Certifying the spin gap of an acyclic C₁₀H₁₂ non-Kekulé diradical in the Hubbard model

The molecule is C₁₀H₁₂, with the SMILES [CH2]C(=C)C([CH2])=C(C=C)C=C. Its 10 carbons, numbered in that order, have one π orbital each, and the nine bonds are 1–2–3, 4–5, 6–7–8, 9–10, 2–4, 4–6 and 6–9. The Hamiltonian is H = −t Σ hᵢⱼ + U Σ nᵢ↑nᵢ↓, where hᵢⱼ = Σσ (c†ᵢσ cⱼσ + h.c.) hops along a bond. Here t = 1 and U = 4, so energies are in units of t.

For 10 π electrons in this finite lattice model, E(S) is the lowest energy with total spin S. Which spin lies lowest, and by how much?

Bounds are rounded outwards (lower ones down, upper ones up). Gaps and percentages come from the rounded numbers.

The Hückel levels are ±2.194, ±1.590, ±1, ±0.811 and 0 (twice), so 10 free electrons leave an open shell, with two in the two orbitals at 0. That level is spanned by |1⟩ − |3⟩ and |5⟩ − |6⟩ + |8⟩ + |10⟩, which share no atom. Atoms 1, 3, 4, 7 and 9 form one sublattice, against five in the other, so Lieb's theorem gives S = 0, but not the size of the gap. The table has the first four of the six possible spins.

S | multiplets | free electrons | E(S) ≤ (Lanczos vector)
0 | 19,404 | −11.19 | −5.1148
1 | 29,700 | −11.19 | −5.0703
2 | 12,375 | −9.57 | −4.3727
3 | 1,925 | −7.57 | −3.5040

The trial states suggest Δ = E(1) − E(0) ≈ 0.0445, but a positive lower bound on Δ needs a lower bound on E(1) above −5.1148. We minimize ⟨H⟩ over moments for which ⟨A†B⟩ is a positive semidefinite matrix, and verify the dual solution in interval arithmetic. The sector enters as ⟨A†Z⟩ = 0 for Z = Σnᵢ − 10 and the total Sᶻ − S and S⁺, which annihilate a multiplet's top state. Moments are averaged over particle–hole conjugation and the four permutations of the atoms that preserve H. Rung 0 draws A and B from 1, cᵢσ, nᵢ, nᵢ↑nᵢ↓, cᵢ↑cᵢ↓ and the spins Sᵢ, and each later rung adds a family, all together with adjoints, spin-rotated images and i ↔ j.

rung | added | moments | seconds | E(0) ≥ | E(1) ≥ | Δ ≥ | Δ ≤
0 | – | 120 and 211 | 0.3 | −11.1900 | −11.1900 | −6.0752 | 6.1197
1 | nᵢ↓cᵢ↑ on the 10 atoms | 154 and 283 | 0.3 | −5.9826 | −5.7009 | −0.5861 | 0.9123
2 | Sᶻᵢcⱼ↑ + S⁻ᵢcⱼ↓ on the 9 bonds | 253 and 504 | 0.8 | −5.4415 | −5.2903 | −0.1755 | 0.3712
3 | Sᶻᵢcₖ↑ + S⁻ᵢcₖ↓ on the 11 pairs i, k two bonds apart | 451 and 930 | 2.1 | −5.2596 | −5.1925 | −0.0777 | 0.1893
4 | nᵢcⱼ↑ on the 9 bonds | 637 and 1341 | 4.6 | −5.2482 | −5.1806 | −0.0658 | 0.1779
5 | c†ᵢσ cⱼσ′ and cᵢσ cⱼσ′ on the 9 bonds | 732 and 1551 | 7.2 | −5.2465 | −5.1762 | −0.0614 | 0.1762
6 | c†ⱼ↓cᵢ↑cᵢ↓ on the 9 bonds | 952 and 2024 | 11 | −5.2142 | −5.1477 | −0.0329 | 0.1439
7 | the spin-½ parts of c†cc, one factor per atom, on the 11 connected triples | 1867 and 4080 | 75 | −5.1777 | −5.1132 | 0.0016 | 0.1074

Rung 7 is the first to prove Δ > 0, and the last bracket is 238% as wide as the expected gap. For the other spins, rung 1 without the condition on S⁺ gives E(S) ≥ −4.9991 for all S ≥ 2. So the ground state is a singlet, and these bounds put every other spin at least 0.0016 higher. The differences of each rung's two lower bounds, 0.2817, 0.1512, 0.0671, 0.0676, 0.0703, 0.0665 and 0.0645 from rung 1 on, are only estimates. At rung 6, a rotation-invariant mixture with only ⟨S²⟩ ≥ 2 has 952 moments and gives E(1) ≥ −5.2110, a loss of 0.0633. Keeping Sᶻ = 1 but dropping the condition on S⁺ gives −5.1499, a loss of 0.0022.

Some uncertified moments at rung 7, beside the symmetry-averaged trial states', are:

moment | S = 0, optimum | S = 0, trial | S = 1, optimum | S = 1, trial
⟨Sᶻ₁⟩ | 0.000 | 0.000 | 0.291 | 0.294
⟨Sᶻ₂⟩ | 0.000 | 0.000 | −0.080 | −0.087
⟨Sᶻ₄⟩ | 0.000 | 0.000 | −0.040 | −0.050
⟨Sᶻ₅⟩ | 0.000 | 0.000 | 0.165 | 0.152
⟨Sᶻ₆⟩ | 0.000 | 0.000 | 0.168 | 0.196
⟨Sᶻ₇⟩ | 0.000 | 0.000 | −0.074 | −0.091
⟨Sᶻ₈⟩ | 0.000 | 0.000 | 0.176 | 0.191
⟨h₁₂⟩ | 0.991 | 0.994 | 0.985 | 1.001
⟨h₂₄⟩ | 0.663 | 0.650 | 0.631 | 0.582
⟨h₄₅⟩ | 1.101 | 1.121 | 1.123 | 1.175
⟨h₄₆⟩ | 0.826 | 0.792 | 0.789 | 0.752
⟨h₆₇⟩ | 0.827 | 0.783 | 0.821 | 0.801
⟨h₇₈⟩ | 1.199 | 1.236 | 1.200 | 1.218
electrons per orbital at −1.000 | 1.691 | 1.692 | 1.683 | 1.688
electrons per orbital at −0.811 | 1.633 | 1.628 | 1.622 | 1.644
electrons per orbital at 0.000 | 1.000 | 1.000 | 1.000 | 1.000
electrons per orbital at 0.811 | 0.367 | 0.372 | 0.378 | 0.356

For other values of U the first rungs give these lower bounds on Δ.

U | E(0) ≤ | E(1) ≤ | difference | rung 1 | rung 2 | rung 3 | rung 4 | rung 5 | rung 6
1 | −9.094 | −9.083 | 0.011 | −0.091 | −0.031 | −0.014 | −0.008 | −0.006 | 0.002
2 | −7.417 | −7.388 | 0.029 | −0.289 | −0.086 | −0.041 | −0.030 | −0.026 | −0.003
8 | −2.942 | −2.907 | 0.035 | −0.638 | −0.198 | −0.061 | −0.054 | −0.052 | −0.034
16 | −1.535 | −1.515 | 0.020 | −0.430 | −0.130 | −0.022 | −0.019 | −0.019 | −0.011